A Delsarte–Yudin test of a cyclic code of length 8 and dimension 6 over GF(2) as a ground state of 1/(r² + 1) on S⁷

N = 64 classical particles lie on the unit sphere in ℝ⁸, and r is the chord between two. The energy E sums 1/(r² + 1) over all 2016 pairs, and E₀ is its minimum. The candidate is the sequences of length 8 over GF(2) that obey the linear recurrence with characteristic polynomial z⁶ + z⁴ + z² + 1, with each symbol replaced by ±1 and the whole vector normalized.

Bounds are rounded outwards (lower ones down, upper ones up). Unlike other decimals, differences from a bound (also as percentages) use its printed value.

Words that differ in w places have the inner product 1 − (1/4)w. The code is linear, and listing it gives each word's partners as 12 at w = 2, 38 at w = 4, 12 at w = 6, 1 at w = 8.

With t = x·y = 1 − r²/2, a pair has f(t) = 1/(3 − 2t). The zonal polynomials of S⁷ are P₁ = t, P₂ = (8t² − 1)/7, P₃ = (10t³ − 3t)/7, P₄ = (40t⁴ − 20t² + 1)/21, P₅ = (56t⁵ − 40t³ + 5t)/21, … Decimals are calculated from unrounded values, and then rounded.
t | partners n | f | P₂ | P₃ | P₄ | P₅
−1 | 1 | 1/5 | 1 | −1 | 1 | −1
−1/2 | 12 | 1/4 | 1/7 | 1/28 | −1/14 | 1/28
0 | 38 | 1/3 | −1/7 | 0 | 1/21 | 0
1/2 | 12 | 1/2 | 1/7 | −1/28 | −1/14 | −1/28
So E/N = ½ Σ n f = 164/15. The candidate's structure factors S_k = 1 + Σ n P_k are S₁ = 0, S₂ = 0, S₃ = 0, S₄ = 44/21, S₅ = 0, so it's a 3-design. Any configuration's S_k are sums of squares, and for h = Σ c_k P_k,
2E/N = 64c₀ − h(1) + Σ n (f − h) + Σ_(k≥1) c_k S_k.
A bound needs h ≤ f and c₁, c₂, … ≥ 0.

Interpolating f at its own −1, −1/2, −1/2, 0, 0, 1/2, 1/2 gives Newton coefficients 1/5, 1/10, 1/20, 1/30, 1/45, 1/45, 1/45, and h = 1703/4800 + (31/120) P₁ + (53/320) P₂ + (23/240) P₃ + (469/9600) P₄ + (1/48) P₅ + (11/1920) P₆. It proves E₀/N ≥ 10.8783, and misses the candidate by (c₄S₄ + c₆S₆)/2 ≈ 0.0550.

In an ideal 4-design, the 63 partners would have Σt = −1, Σt² = 7, Σt³ = −1, Σt⁴ = 7/5. Radau quadrature puts them at −1 and the roots of 30t² + t − 3, with weights 0.77, 29.84, 32.39. The divided differences of f at −1, −1/3, −1/3, 3/10, 3/10 are
order 0: 1/5, 3/11, 3/11, 5/12, 5/12
order 1: 6/55, 18/121, 5/22, 25/72
order 2: 36/605, 15/121, 25/132
order 3: 6/121, 25/242
order 4: 5/121
Newton's products expand as
t + 1 = 1 + P₁
(t + 1)(t + 1/3) = 11/24 + (4/3) P₁ + (7/8) P₂
(t + 1)(t + 1/3)² = 23/72 + (97/90) P₁ + (35/24) P₂ + (7/10) P₃
(t + 1)(t + 1/3)²(t − 3/10) = 7/180 + (259/900) P₁ + (49/72) P₂ + (287/300) P₃ + (21/40) P₄
So h = 3853/10890 + (5527/21780) P₁ + (6643/43560) P₂ + (49/660) P₃ + (21/968) P₄. The slack f − h = (5/121)(t + 1)(t + 1/3)²(t − 3/10)²/(3/2 − t) is nonnegative on [−1, 1). Hence E₀/N ≥ (64c₀ − h(1))/2 = (64 × 3853/10890 − 4661/5445)/2, and
10.8939 ≤ E₀/N ≤ 10.9334.

These bounds differ by 0.0395, which is 16% of the 0.246 saved over random positions. Of the slack, 2.8% comes from t = −1/2, 13.3% from t = 0, 26.2% from t = 1/2 and 57.7% from S₄. The candidate is not a ground state: numerical descent reaches a verified E/N ≤ 10.8977, which is below the candidate's E/N by 0.0356, or 90% of the gap. So 10.8939 ≤ E₀/N ≤ 10.8977.

Lower degrees give 10.39 (degree 1, contacts at −0.016), 10.71 (degree 2, contacts at −1, 0.097) and 10.884 (degree 3, contacts at −0.4, 0.273).